Barta's bound for the XXZ model on a 14-site fragment of the square lattice

For 14 spins 1/2, H = Σ (SᵢˣSⱼˣ + SᵢʸSⱼʸ + 0.5 SᵢᶻSⱼᶻ) over 20 bonds: 1–2, 1–5, 2–3, 2–6, 3–7, 4–5, 4–8, 5–6, 5–9, 6–7, 6–10, 7–11, 8–9, 8–12, 9–10, 9–13, 10–11, 10–14, 12–13, 13–14. Bound the lowest energy E with total Sᶻ = 0, and the step from E to the lowest energy with Sᶻ = 1.

Bounds are rounded outwards (lower ones down, upper ones up) unless marked “about”, and the stars' minima are rounded down. Errors and the step's range come from the printed bounds.

Rotating the sublattice {2,5,7,8,10,13} by π about z (Marshall) makes every exchange element −1/2, so E ≥ min Hψ/ψ for any ψ > 0 on the 3432 configurations with 7 spins down. If a counts antiparallel bonds, ψ = 1 has Hψ/ψ = 2.5 − 0.75a. As a is at most 18 and averages 20×2×7×7/(14×13) = 140/13, −11 ≤ E ≤ −5.576.

Take ψ = tᵃ with t = 1.2. Exchanging an antiparallel bond's spins adds −½t^(the change in a) to the diagonal energy. The worst configuration at each a:
a | configurations | down spins of the worst | Hψ/ψ
18 | 12 | {1,3,4,6,9,11,12} | −2 − ½(t⁻¹ + t⁻² + 7t⁻³ + 4t⁻⁴ + 3t⁻⁵ + 2t⁻⁶) ≥ −6.692
17 | 8 | {1,3,5,7,8,10,13} | −1.75 − ½(2t + 2t⁻¹ + 2t⁻² + 4t⁻³ + 4t⁻⁴ + 2t⁻⁵ + t⁻⁶) ≥ −7.170
16 | 28 | {1,3,4,6,9,10,12} | −1.5 − ½(2t² + 4t⁻¹ + 6t⁻³ + 4t⁻⁴) ≥ −7.308
15 | 104 | {1,3,4,7,9,10,12} | −1.25 − ½(2t + 2 + 4t⁻¹ + 4t⁻² + 3t⁻³) ≥ −7.374
14 | 156 | {1,3,4,7,9,10,13} | −1 − ½(4t + 2 + 4t⁻¹ + 4t⁻²) ≥ −7.456
13 | 360 | {1,3,7,8,9,10,13} | −0.75 − ½(t⁴ + 3t + 2 + 5t⁻¹ + 2t⁻²) ≥ −7.365
12 | 536 | {1,3,5,9,10,11,12} | −0.5 − ½(4t² + 4t + 4t⁻¹) ≥ −7.447
11 | 624 | {1,3,5,7,8,9,13} | −0.25 − ½(t⁶ + t² + 5t + 1 + 3t⁻¹) ≥ −7.213
10 | 696 | {1,2,3,8,9,10,11} | −½(2t³ + 4t² + 4t) ≥ −7.008
9 | 464 | {3,4,5,6,8,9,10} | 0.25 − ½(t⁵ + t⁴ + t³ + 2t² + 2t + 2t⁻¹) ≥ −6.369
8 | 268 | {4…10} | 0.5 − ½(2t⁵ + t⁴ + t³ + t² + t + 1 + t⁻¹) ≥ −6.126
7 | 120 | {1,4,5,8,9,10,11} | 0.75 − ½(t⁵ + t⁴ + 3t³ + 2t²) ≥ −5.563
6 | 48 | {1…5,8,9} | 1 − ½(2t⁴ + 4t³) ≥ −4.530
4 | 8 | {1…7} | 1.5 − ½(2t⁶ + 2t³) ≥ −3.214
So E ≥ −7.456. Raising t worsens the row a = 12, and lowering it a = 14. Numerically, those values of a hold 16% and 14% of the true state's weight.

For comparison, a star of d bonds with Sᶻ = m has its lowest level at −Δ/4 − ½√((d+1)²/4 + (Δ² − 1)m²) if |m| ≤ (d − 1)/2, where Δ = 0.5 is the zz coupling. Its polarized states, at Δd/4, lie higher. H is the sum of the stars of 3 and 4 bonds around {2,5,7,8,10,13}, with the minima −0.125 − 4/4 and −0.125 − ½√(2.5² − 0.75×0.5²), so E ≥ −4×1.125 − 2×1.357 = −7.214.

The eigenvector certifies −6.60426 ≤ E ≤ −6.60425. Barta's and Rayleigh's bounds, each optimized, with parameters counted after symmetry and errors relative to that upper end:
  tᵃ (1 parameter): −7.454 (13%) and −6.423 (2.7%)
  a factor per bond (5 parameters): −7.220 (9.3%) and −6.491 (1.7%)
  + pairs at distance 2 (15 parameters): −6.914 (4.7%) and −6.576 (0.43%)
  + all pairs (24 parameters, 0.1 s): −6.821 (3.3%) and −6.592 (0.19%)
Rayleigh's best t is about 1.265, and at its unrounded value Barta's bound is about −8.0.

With 6 spins down, such functions give [−6.732, −6.432]. So by them alone the step lies between −6.732 + 6.592 = −0.14 and −6.432 + 6.821 = 0.389, which doesn't even show its sign. That sector's eigenvector certifies [−6.45912, −6.45911], and the two eigenvectors narrow the difference to [0.14513, 0.14515].